A quantum dot of 17 unit cubes in two layers

Layer 1:
· A B C
· D E F
G H I ·

Layer 2:
· J K ·
· L M N
O P Q ·

Layers are stacked along z, with x to the right and y up the page. Bound the lowest eigenvalue λ of the continuum −∇² in the union of A to Q, with ψ = 0 on its surface. Where is the coarse lower bound's slack?

Bounds are rounded outwards (lower ones down, upper ones up). Gaps come from the printed bounds.

Enlarging the dot lowers λ, so the enclosing 4×3×2 box gives λ ≥ π²(1/16 + 1/9 + 1/4) ≥ 4.180. The ball of the same volume 17, with a radius just under 1.5951, lies lower too (Faber–Krahn), so λ ≥ π²/1.5951² ≥ 3.879. Along a wall-to-wall chord of length ℓ, the kinetic energy is at least π²/ℓ² per unit probability. Summed over the axis-parallel chords through a point, 1/ℓ² is 1/9 + 1/9 + 1/4 = 17/36 in A, B, D, E, H, I, L, M, P and Q; 1/9 + 1/4 + 1/4 = 11/18 in F, J and K; 1/9 + 1/4 + 1 = 49/36 in C, G, N and O. So λ ≥ 17π²/36 ≥ 4.660.

A plane section, which costs at least its own lowest level (certified separately), can replace two of the chords. Each cube then pays for its section and for the chord normal to it.

normal | sections and their lower bounds | a cheapest cube | λ ≥
x | ADHJLP, BEIKMQ 3.56; CFN 9.58; GO 12.33 | A: 3.56 + π²/9 | 4.65
y | DEFLMN, GHIOPQ 3.56; ABCJK 4.69 | D: 3.56 + π²/9 | 4.65
z | ABCDEFGHI 2.68; JKLMNOPQ 3.20 | A: 2.68 + π²/4 | 5.14

The inscribed 2×3×2 box ABDEHIJKLMPQ gives λ ≤ 11π²/18 ≤ 6.032. A better trial state mixes the normalized ground states of four boxes, each extended by zero: u₁ on ABDEHIJKLMPQ (2×3×2, level 6.032), u₂ on ABCDEF (3×2×1, level 13.44), u₃ on DEFLMN (3×1×2, level 13.44) and u₄ on GHIOPQ (3×1×2, level 13.44). Where they overlap, (∫uᵢuⱼ, ∫∇uᵢ·∇uⱼ) is (0.394, 1.84) for u₁u₂; (0.580, 2.71) for u₁u₃; (0.290, 1.36) for u₁u₄; (0.360, 2.18) for u₂u₃. These are rounded to the safe side, and ψ = 20u₁ + u₂ + 2u₃ + u₄ has ∫ψ² ≥ 481.2 and ∫|∇ψ|² ≤ 2846.96, so λ ≤ 5.917.

Hersch's method gives each shared face its own number p, and adds p∫ψ² over that face to the energy on one side and −p∫ψ² on the other, which changes nothing in total. Each cube then separates into intervals with these Robin coefficients at their ends (∞ at walls), and λ is at least the lowest cube's level. The table gives each interval's two coefficients and its ground state, with rounded constants and coordinates measured within the cube, and adds up the exact levels, each rounded down.

cube | x ends: ground state | y | z | level ≥
A | (∞, −0.2): sin(1.43x) | (−0.6, ∞): sin(1.05(1−y)) | (∞, −0.1): sin(1.50z) | 2.05 + 1.10 + 2.26 = 5.41
B | (0.2, 1.9): sin(1.18(1−x) + 0.56) | (−0.6, ∞): sin(1.05(1−y)) | (∞, 0.3): sin(1.74z) | 1.39 + 1.10 + 3.03 = 5.52
C | (−1.9, ∞): sinh(1.80(1−x)) | (−1.4, ∞): sinh(1.14(1−y)) | (∞, ∞): sin(πz) | −3.24 − 1.31 + 9.86 = 5.31
D | (∞, −0.2): sin(1.43x) | (0.3, 0.6): cos(0.905y − 0.32) | (∞, 0): sin(πz/2) | 2.05 + 0.81 + 2.46 = 5.32
E | (0.2, 1.8): sin(1.17(1−x) + 0.57) | (0.9, 0.6): cos(1.15y − 0.67) | (∞, 0.1): sin(1.63z) | 1.35 + 1.31 + 2.66 = 5.32
F | (−1.8, ∞): sinh(1.68(1−x)) | (∞, 1.4): sin(2.15y) | (∞, 0.6): sin(1.88z) | −2.82 + 4.61 + 3.53 = 5.32
G | (∞, −2.6): sinh(2.57x) | (∞, ∞): sin(πy) | (∞, 0): sin(πz/2) | −6.61 + 9.86 + 2.46 = 5.71
H | (2.6, −0.1): sin(1.08x + 0.39) | (∞, −0.3): sin(1.35y) | (∞, 0): sin(πz/2) | 1.17 + 1.82 + 2.46 = 5.45
I | (0.1, ∞): sin(1.63(1−x)) | (∞, −0.9): sin(0.542y) | (∞, 0): sin(πz/2) | 2.66 + 0.29 + 2.46 = 5.41
J | (∞, −0.4): sin(1.26x) | (−0.6, ∞): sin(1.05(1−y)) | (0.1, ∞): sin(1.63(1−z)) | 1.59 + 1.10 + 2.66 = 5.35
K | (0.4, ∞): sin(1.79(1−x)) | (−0.9, ∞): sin(0.542(1−y)) | (−0.3, ∞): sin(1.35(1−z)) | 3.20 + 0.29 + 1.82 = 5.31
L | (∞, −0.2): sin(1.43x) | (0.3, 0.6): cos(0.905y − 0.32) | (0, ∞): cos(πz/2) | 2.05 + 0.81 + 2.46 = 5.32
M | (0.2, 2.4): sin(1.25(1−x) + 0.48) | (0.9, 0.9): cos(1.25y − 0.62) | (−0.1, ∞): sin(1.50(1−z)) | 1.56 + 1.55 + 2.26 = 5.37
N | (−2.4, ∞): sinh(2.36(1−x)) | (∞, ∞): sin(πy) | (−0.6, ∞): sin(1.05(1−z)) | −5.56 + 9.86 + 1.10 = 5.40
O | (∞, −2.6): sinh(2.57x) | (∞, ∞): sin(πy) | (0, ∞): cos(πz/2) | −6.61 + 9.86 + 2.46 = 5.71
P | (2.6, −0.1): sin(1.08x + 0.39) | (∞, −0.3): sin(1.35y) | (0, ∞): cos(πz/2) | 1.17 + 1.82 + 2.46 = 5.45
Q | (0.1, ∞): sin(1.63(1−x)) | (∞, −0.9): sin(0.542y) | (0, ∞): cos(πz/2) | 2.66 + 0.29 + 2.46 = 5.41

Hence λ ≥ 5.31, set by C and K, which beats the planes' 5.14. Subdividing tightens this. Each row below uses the optimal p on its grid for the lower bound, and Rayleigh–Ritz with piecewise triquadratic functions for the upper one. Graded parts grow as 1:3:5 from both ends.

parts per side | numbers p | functions | lower | upper | gap/upper | time
1 | 28 | 61 | 5.38 | 5.67 | 5.1% | 10 ms
2 equal | 316 | 755 | 5.45 | 5.61 | 2.9% | 60 ms
4 equal | 2896 | 7303 | 5.512 | 5.586 | 1.3% | 0.9 s
4 graded | 2896 | 7303 | 5.531 | 5.581 | 0.90% | 0.9 s
6 graded | 10188 | 26171 | 5.552 | 5.578 | 0.47% | 11 s

With undivided cubes, the best p makes all 17 levels equal, and their Lagrange multipliers act as probabilities. On the best trial state the 17 inequalities have a total slack of 5.578 − 5.38 ≈ 0.20. The shares, uncertified, are:

cube | multiplier | trial probability | slack
E | 19.0% | 18.5% | 20.6%
M | 17.8% | 17.3% | 24.5%
D | 11.4% | 12.7% | 1.6%
L | 11.4% | 12.5% | 1.5%
B | 6.1% | 5.8% | 11.6%
K | 4.8% | 4.8% | 4.1%
H, P (each) | 5.0% | 4.7% | 7.8%
I | 4.4% | 4.6% | 2.5%
Q | 4.4% | 4.6% | 2.3%
A | 3.4% | 3.9% | 0.1%
J | 3.5% | 3.8% | 0.5%
F | 1.8% | 1.0% | 7.3%
N | 1.0% | 0.6% | 3.1%
C | 0.6% | 0.3% | 2.7%
G, O (each) | 0.2% | 0.1% | 1.0%